Extinction rate of a population with splitting

Each site of an infinite chain is empty (0) or holds a particle (1). Strings of adjacent sites change as follows:
1 → 0 at rate 1
010 → 101 at rate 0.5
Bound the gap α above the empty state: the supremum of the rates at which the mean particle number decays exponentially from every finite start.

Bounds are rounded outwards (lower ones down, upper ones up). Percentages come from the printed bounds.

Let [w] count the occurrences of a pattern w, with * for any site, and let a prime denote the expected rate of change. Empty sites can be eliminated, as in [10] = [1] − [11]. Then
[1]′ = −0.5[1] − [11] + 0.5[111]
[11]′ = −2[11] + [1*1] − [111] − 0.5[1*11] − 0.5[11*1] + [1111]
[1*1]′ = 0.5[1] − [11] − 3[1*1] + 1.5[111] + [1**1] − [1111] − 0.5[1**11] + 0.5[1*111] − 0.5[11**1] + 0.5[111*1]
[111]′ = −3[111] + 0.5[1*11] + 0.5[11*1] − [1111] − [11*11] + [11111]

Lower bounds. These equations need not close. It is enough to find a combination F, at least a multiple of the particle number, with F′ ≤ −γF in every finite configuration; then α ≥ γ.
- F = [1] has F′ = −0.5[1] − [11] + 0.5[111]. On the configurations 1, 11, 101, 111, 1001, 1011, 1101, 1111, −F′/F is 0.50, 1.00, 0.50, 1.00, 0.50, 0.83, 0.83, 1.00. In general −F′ − 0.5F = 0.5[11] + 0.5[011] ≥ 0, so α ≥ 0.5.
- F = 30[1] − 12[11] − 5[1*1] + 5[111] = 18[1] + 7[01] + 5[001] has F′ = −17.5[1] − [11] + 3[1*1] + 4.5[111] − 5[1**1] + 8.5[1*11] + 8.5[11*1] − 12[1111] + 2.5[1**11] − 2.5[1*111] + 2.5[11**1] − 5[11*11] − 2.5[111*1] + 5[11111]. On the configurations 1, 11, 101, 111, 1001, 1011, 1101, 1111, −F′/F is 0.58, 0.75, 0.58, 0.71, 0.67, 0.64, 0.64, 0.69. In general −F′ − 0.58F = 0.56[11] + 0.1[001] + 0.5[011] + [0011] + 2.5[1001] + 3.5[1100] + 2.5[00011] + 2.5[01001] ≥ 0, so α ≥ 0.58.

Upper bounds. Ending the process once its particles span more than 3 sites only speeds the decay. The shapes 1, 11, 101, 111 then have the generator G = [[−1.5,0,0.5,0], [2,−2,0,0], [2,0,−3,0], [0,2,1,−3]]. The vector f = (2, 3, 2, 4) has −Gf = (2, 2, 2, 4) ≤ 1.00f, so α ≤ 1.00. Widths 2, 4, 6, 9, 12 with f optimized give 1.50, 0.739, 0.633, 0.6126, 0.61049 (the last in 3 s).

An F with F′ ≥ −γF likewise gives α ≤ γ. Linear programs over the patterns up to each length, verified in integers, give:
length | α ≥ | α ≤ | seconds
1 | 0.500 | 1.00 | 0.2
2 | 0.500 | 0.814 | 0.2
3 | 0.585 | 0.707 | 0.2
4 | 0.599 | 0.648 | 0.2
5 | 0.6084 | 0.627 | 0.3
6 | 0.61000 | 0.6171 | 0.6
8 | 0.61025 | 0.6117 | 13

So 0.61025 ≤ α ≤ 0.61049, a width of 0.039% of the upper bound. Counts of single sites reach 82% of the upper bound.